Weighted cluster bounds for the site-dependent Hubbard model on a chain with four-rings, pentagons and six sites per cell at n = 3/2

Spin-½ electrons move on an infinite one-dimensional lattice with sites A, B, C, D, E and F in each cell. Each cell's bonds, with the far end's cell offset in brackets, are of four types:
  α: A–D, B–C
  β: A–E, B–E, A–F(1), B–F(1)
  γ: E–F
  δ: F–E(1)
Coordination numbers are 3 for A and B, 1 for C and D, and 4 for E and F.

  H = −Σ_bonds t T_ij + Σ_sites U d_i,

with T_ij = Σ_σ (c†_iσ c_jσ + h.c.), n_i = n_i↑ + n_i↓ and d_i = n_i↑ n_i↓. Here t = 1; U = 4 on A and B; U = −4 on C, D, E and F. There are n = 3/2 electrons per site, or 9 per cell, and e is the ground-state energy per site. How well do clusters of 2 to 8 sites, and stars, bound e from below?

Bounds are rounded outwards (lower ones down, upper ones up), and levels are rounded down unless marked “about”; a tiny safety margin can shift even round values. Unless stated otherwise, gaps and percentages come from the printed numbers.

Single bonds. Sharing each site's terms equally among its bonds writes H − μ Σ n_i, with μ = 2.8, as a sum of two-site operators h.
  α, 2 per cell (1 = A, 2 = D): h = −T_12 + (4/3) d_1 − 4 d_2 − (14/15) n_1 − 2.8 n_2. With N = 0 to 4 electrons the lowest levels are 0, −28/15 − (1/15)√421 ≥ −3.2346, −9.9341, −104/15 − 0.2√349 ≥ −10.6697 and −152/15.
  β, 4 per cell (1 = A, 2 = E): h = −T_12 + (4/3) d_1 − d_2 − (14/15) n_1 − 0.7 n_2. The levels are 0, −1.8235, −3.7442, −56/15 and −44/15.
  γ, 1 per cell (1 = E, 2 = F): h = −T_12 − (d_1 + d_2) − 0.7(n_1 + n_2). The levels are 0, −1.7, −1.9 − 0.5√17 ≥ −3.9616, −4.1 and −4.8.
  δ, 1 per cell (1 = F, 2 = E): the same h as γ.
A cell has ⟨Σ n_i⟩ = 9, so e ≥ [2 × (−10.6697) + 4 × (−3.7442) − 4.8 − 4.8 + 2.8 × 9]/6 = −3.4527.

Stars. Give each site its own terms and half of each of its bonds. Its neighbours then enter through a single orbital 2, with hopping ½√(Σt²).
  A and B: Σt² = 3 × 1², so h = −√0.75 T_12 + 4 d_1, with lowest levels 0, −0.5√3 ≥ −0.8661, 1.5 − 0.5√33 ≥ −1.3723, 2 − 0.5√19 ≥ −0.1795 and 4 for N = 0 to 4.
  C and D: Σt² = 1², so h = −0.5 T_12 − 4 d_1, with lowest levels 0, −0.5, −4.1249, −2 − 0.5√17 ≥ −4.0616 and −4 for N = 0 to 4.
  E and F: Σt² = 4 × 1², so h = −T_12 − 4 d_1, with lowest levels 0, −1, −4.4940, −2 − √5 ≥ −4.2361 and −4 for N = 0 to 4.
So e ≥ [2 × (−1.3723) + 2 × (−4.1249) + 2 × (−4.4940)]/6 = −3.3304.

Upper bounds come from trial states. Uncorrelated sites, filled at random so as to minimize just the on-site terms, have energy −8/3. A Hartree–Fock state (local spins up to 0.26, a net spin of 0.08 per site) gives e ≤ −2.9923. Matrix-product states of bond dimension 16, 40 and 100 give e ≤ −3.0019, −3.0039 and −3.0040. A gap is the distance from a lower bound to −3.0040, relative to the energy −8/3 + 3.0040 ≈ 0.3373 gained over the uncorrelated sites.

Anderson's clusters. Averaging a ground state over the lattice's symmetries keeps its energy and gives equivalent terms equal means. The equivalent sites are A ~ B, C ~ D and E ~ F. So if a cluster operator h has the same total coefficient, for each type of term, as one cell of H − μ Σ n_i, then 6e − 9μ = ⟨h⟩, which is at least the lowest level λ of h over all sectors of particle number and Sᶻ. Each bound has its own best μ, and a cluster's means refer to a mixture of the lowest states of h with the right density. Several clusters (I, II, …) may share h, and then their λ add. In equal sharing, each of them counts once for every symmetric copy that it has per cell. The table gives the lower bound on e when each total is shared equally, and when the shares are optimized. Sites are named by position, so B1 is site B of cell 1.
row | sites | shape | bonds | largest sector | equal weights | optimized | gap | seconds
(a) | A0 D0 E0; E0 F0 E1 | path; path | 1α 1β; 1γ 1δ | 9 | −3.4679 | −3.2369 | 69% | 0.1
(b) | A0 D0 E0 F0; A0 E0 F0 E1 | path; path | 1α 1β 1γ; 1β 1γ 1δ | 36 | −3.4937 | −3.2218 | 65% | 0.2
(c) | A0 D0 E0 F0; A0 D0 F1 E2 | path; path | 1α 1β 1γ; 1α 1β 1δ | 36 | −3.3968 | −3.2142 | 62% | 0.2
(d) | A0 D0 E0 F0 E1 | path | 1α 1β 1γ 1δ | 100 | −3.5953 | −3.2183 | 64% | 0.2
(e) | A0 D0 E1 F1 E2 | tree | 1α 1β 1γ 1δ | 100 | −3.6149 | −3.2114 | 61% | 0.1
(f) | A0 D0 E0 F0 E1 F1 | 5-ring, one dangling site | 1α 2β 2γ 1δ | 400 | −3.3094 | −3.1385 | 40% | 0.2
(g) | A0 B0 C0 E1 F1 E2 | tree | 1α 2β 1γ 1δ | 400 | −3.3331 | −3.0800 | 23% | 0.4
(h) | A0 B0 C0 E0 F0 E1 F1 | 4-ring, two 5-rings, one dangling site | 1α 4β 2γ 1δ | 1225 | −3.1251 | −3.0463 | 13% | 0.9
(i) | A0 B0 C0 E0 E1 F1 E2 | 4-ring, three dangling sites | 1α 4β 1γ 1δ | 1225 | −3.1439 | −3.0448 | 12% | 2
(j) | A0 B0 C0 D0 E0 F0 E1 F1 | 4-ring, two 5-rings, two dangling sites | 2α 4β 2γ 1δ | 4900 | −3.1123 | −3.0426 | 11% | 3
(k) | A0 B0 C0 D0 E0 E1 F1 E2 | 4-ring, four dangling sites | 2α 4β 1γ 1δ | 4900 | −3.1321 | −3.0372 | 9.8% | 10
With equal weights (b), (d), (e) and (k) each lose to some smaller cluster. Optimized, (g) with 6 sites beats every equal-weight row. At equal size, optimized (g) beats (f), (i) beats (h) and (k) beats (j) despite having fewer bonds.

Number the sites as listed, from 1. Row (a) has bonds α 12, β 13 in I and γ 12, δ 23 in II. Its optimized weights, at μ = 2, round to
  h on I = −2 T_12 − 4 T_13 + 8 d_1 − 8 d_2 − 8 d_3 − 4 n_1 − 4 n_2.
  h on II = −T_12 − T_23 − n_1 − 2 n_2 − n_3.
With 0, 1, 2, … electrons the lowest levels are about 0.00, −7.36, −17.12, −22.90, −29.420, −29.422, −24.00 on I; 0.00, −3.00, −6.00, −7.00, −8.000, −8.000, −8.000 on II. The proved minima give e ≥ [−29.4217 − 8.0001 + 2 × 9]/6 ≥ −3.2370. A separate certificate, not shown, has less rounded coefficients, and its own minima over all particle numbers give −3.2369.

Row (f) has bonds α 12, β 13 16, γ 34 56, δ 45. Its optimized weights, at μ = 1.81, round to
  h = −2 T_12 − 4(T_13 + T_16)/2 − (T_34 + T_56)/2 − T_45 + 8 d_1 − 8 d_2 − 8(d_3 + d_6)/2 − 3.62 n_1 − 3.62 n_2 − 1.49(n_3 + n_6)/2 − 2.13(n_4 + n_5)/2.
The levels are about 0.00, −6.45, −16.27, −21.04, −25.01, −27.28, −31.03, −33.08, −35.116, −35.118, −35.120, −35.126, −29.72. The proved minimum gives e ≥ [−35.1257 + 1.81 × 9]/6 ≥ −3.1393. A separate certificate with less rounded coefficients gives −3.1385.

Row (g) has bonds α 23, β 15 25, γ 45, δ 56. Its optimized weights, at μ = 0.6, round to
  h = −2 T_23 − 1.79 T_15 − 2.21 T_25 − T_45 − T_56 + 1.81 d_1 + 6.19 d_2 − 8 d_3 − 0.18 d_4 − 7.64 d_5 − 0.18 d_6 − 0.13 n_1 − 1.07 n_2 − 1.2 n_3 + 0.04 n_4 − 1.28 n_5 + 0.04 n_6.
The levels are about 0.00, −4.56, −12.52, −15.61, −23.65, −23.80, −23.80, −23.874, −23.878, −23.880, −23.14, −20.95, −15.20. The proved minimum gives e ≥ [−23.8798 + 0.6 × 9]/6 ≥ −3.0800.

Row (j) has bonds α 14 23, β 15 18 25 28, γ 56 78, δ 67. In its certificate, at μ = 0.74, h is the sum over rows of the coefficient times the average of the operators.
operators | equal share | mean at equal shares (uncertified) | optimized coefficient, rounded
d_i on E and F, total −8:
  d_5, d_8 | 1/2 | 0.78 | −7.99
  d_6, d_7 | 1/2 | 1.00 | −0.01
n_i on E and F, total −1.48:
  n_5, n_8 | 1/2 | 1.77 | 0.67
  n_6, n_7 | 1/2 | 2.00 | −2.15
The terms that leave no choice add −2(T_14 + T_23)/2 − 4(T_15 + T_18 + T_25 + T_28)/4 − (T_56 + T_78)/2 − T_67 + 8(d_1 + d_2)/2 − 8(d_3 + d_4)/2 − 1.48(n_1 + n_2)/2 − 1.48(n_3 + n_4)/2.
The levels are about 0.00, −2.73, −6.04, −8.58, −12.03, −14.38, −17.08, −18.99, −20.95, −22.79, −24.77, −24.917, −24.916, −24.915, −24.29, −20.79, −16.88. The proved minimum gives e ≥ [−24.9174 + 0.74 × 9]/6 = −3.0429. A separate certificate with less rounded coefficients gives −3.0426. Equal weights let ⟨n_6⟩ exceed ⟨n_5⟩ by 0.23, and the optimum brings both to about 1.84.

Reweighting (j) gains 0.0697, or 64% of its gap at equal weights. By the unrounded bounds of separate runs, reweighting only d_i gives 92% of that gain and only n_i gives 60%.

The gap 0.0386 of (j) splits among the terms of H by the difference of their uncertified means:
term | coefficient per site | mean in the bound | in the best trial state | part of the gap
T_ij on α bonds | −1/3 | 0.4227 | 0.4459 | −0.0077
T_ij on β bonds | −2/3 | 0.6966 | 0.6221 | 0.0497
T_ij on γ bonds | −1/6 | 0.1029 | 0.0776 | 0.0042
T_ij on δ bonds | −1/6 | 0.3066 | 0.0825 | 0.0374
d_i on A and B | 4/3 | 0.0349 | 0.0283 | −0.0088
d_i on C and D | −4/3 | 0.9646 | 0.9614 | 0.0043
d_i on E and F | −4/3 | 0.8471 | 0.8774 | −0.0404
These approximate parts add up to 0.0387.

Result: −3.0372 ≤ e ≤ −3.0040, a gap of 9.8%. The lower bound comes from row (k), by a separate certificate that is not shown. The best mean-field energy found, −2.9923, is too high by 0.0117 to 0.0449.